Exactly solvable pieces for the spin-3/2 Heisenberg model on a six-coordinated hexagonal net, J = (1/4, 1/3, −1)

Spins 3/2 sit on an infinite six-coordinated hexagonal net. Its 3D cell has six sites (A1 to A6), and A6(1,1,0) is A6 shifted by (1,1,0) cells. Each cell's 18 bonds form three symmetry classes:
class 1, J₁ = 1/4: A1–A4, A1–A6(1,1,0), A2–A3, A2–A6(0,1,0), A3–A5(−1,0,1), A4–A5 (making chains)
class 2, J₂ = 1/3: A1–A2, A1–A5(0,1,0), A2–A5(0,1,1), A3–A4(0,0,1), A3–A6, A4–A6 (making chains)
class 3, J₃ = −1: A1–A1(1,1,0), A2–A2(0,1,0), A3–A3(1,1,0), A4–A4(0,1,0), A5–A5(1,0,0), A6–A6(1,0,0) (making chains)
H = Σ J Sᵢ·Sⱼ counts each bond once, with ħ = 1. Bound the ground-state energy per site, e.

Decimal bounds are rounded outwards (lower ones down, upper ones up). Gaps and percentages come from the printed numbers.

Let cₖ be the mean of ⟨S·S⟩ over class k. The classes have 1, 1 and 1 bonds per site, so e = (1/4)c₁ + (1/3)c₂ − c₃. An operator inequality on a small piece, averaged over its symmetry copies, constrains c₁, c₂ and c₃ in any state. Minimizing e under such constraints gives a lower bound. A piece's sites are numbered as listed, and a sum of spins shares its letter with its quantum number.

Single bonds allow −15/4 ≤ c₁, c₂, c₃ ≤ 9/4, so e ≥ −71/16, with the optimum c = (−15/4, −15/4, 9/4).

Stars.
(a) On the three-arm star {A1, A2, A4, A5(0,1,0)}, K = S₂+S₃+S₄ and T = S₁+K give S₁·K = (1/2)T(T+1) − (1/2)K(K+1) − 15/8, with minimum −33/4 at (K, T) = (9/2, 3) (next −27/4 at (7/2, 2), then −21/4 at (5/2, 1)). Its bonds 1–3 (class 1) and 1–2, 1–4 (class 2) give c₁ + 2c₂ ≥ −33/4, which the last optimum's −45/4 violates.
(b) On the four-arm star {A1, A2, A4, A5(0,1,0), A6(1,1,0)}, K = S₂+S₃+S₄+S₅ and T = S₁+K give S₁·K = (1/2)T(T+1) − (1/2)K(K+1) − 15/8, with minimum −21/2 at (K, T) = (6, 9/2) (next −9 at (5, 7/2), then −15/2 at (4, 5/2)). Its bonds 1–3, 1–5 (class 1) and 1–2, 1–4 (class 2) give 2c₁ + 2c₂ ≥ −21/2, which the last optimum's −15 violates.
By c₃ ≤ 9/4, (a) and (b), e = (−c₃) + (1/12)(c₁ + 2c₂) + (1/12)(2c₁ + 2c₂) ≥ −9/4 − 11/16 − 7/8 = −61/16, now at c = (−9/4, −3, 9/4).

Complete multipartite pieces gain nothing, as c = (−9/4, −3, 9/4) still satisfies the one inequality kept for these pieces: 2c₁ + c₂ + c₃ ≥ −12, from equal weights on the square {A1, A6, A4, A1(−1,−1,0)} (opposite corners first).

Trial states give upper bounds.
Point the spins in a plane, with A1 at 0°, A2 at 160°, A3 at 60°, A4 at 100°, A5 at 200°, A6 at 260°, and turn them by 0°, 0° and 120° per cell along the three axes. Then c₁ = (9/4)cos 100°, c₂ = (9/4)cos 160° and c₃ = (9/4)cos 0°, so e ≤ −3.0524.
Put A2, A5 and A6 down and A1, A3 and A4 up, reversing with each step along the third axis. Then 3 of 6, 6 of 6 and 0 of 6 bonds are antiparallel, so c = (0, −9/4, 9/4) and e ≤ −3.
On each antiparallel bond, with i up and j down, now apply exp(−2iθ SˣᵢSʸⱼ), and write s = sin θ, u = cos θ. These gates commute, and a partner of spin S shortens a site's mean spin by u^(2S). Summing 2S over a site's partners gives m = 9. With g = uᵐ⁻¹, a gated bond's ⟨S·S⟩ is multiplied by gᵢgⱼ + s(gᵢ + gⱼ), and any other's by u^(2S) for each partner that its ends don't share:
  c₁ = −(9/8)u¹⁶ + (9/8)u¹⁸ − (9/4)su⁸
  c₂ = −(9/4)u¹⁶ − (9/2)su⁸
  c₃ = (9/4)u¹⁸
At s = 0.04, c ≈ (−0.0912, −2.4002, 2.2178) and e ≤ −3.0406.

Each row keeps the pieces above it, except in the last column. Gaps run from the exact fractions above to the −3.0524 of the coplanar state, relative to its magnitude.
pieces added | inequalities kept for these pieces (the strongest for each left side) | e ≥ | gap | e ≥ from these and single bonds
single bonds | 6 | −4.4375 | 45% | −4.4375
stars | 16 | −3.8125 | 25% | −3.8125
complete multipartite pieces | 1 | −3.8125 | 25% | −4.4375
Of the inequalities kept in all rows together, 14 aren't printed above, as no bound in the table needs them.

So −3.8125 ≤ e ≤ −3.0524. The coplanar state, with c ≈ (−0.3907, −2.1143, 2.25), leaves slack 0 in c₃ ≤ 9/4, 3.6307 in (a) and 5.4900 in (b). Multiplied by 1, 1/12 and 1/12, that is 0%, 40% and 60% of the gap of 0.7601. With e ≤ −3.0524, single bonds and the lettered inequalities force c₁ ≤ 1.791; c₂ ≤ 0.406; c₃ ≥ 1.489.

Varying J₁ alone also uses:
  2c₂ ≥ −6, from equal weights on the two-arm star {A1, A2, A5(0,1,0)}
  2c₁ ≥ −6, from equal weights on the two-arm star {A1, A4, A6(1,1,0)}
The bound is then a broken line:
J₁ | optimal c | e ≥
0 to 1/3 | (−9/4, −3, 9/4) | −13/4 − (9/4)J₁
1/3 to 2 | (−3, −9/4, 9/4) | −3 − 3J₁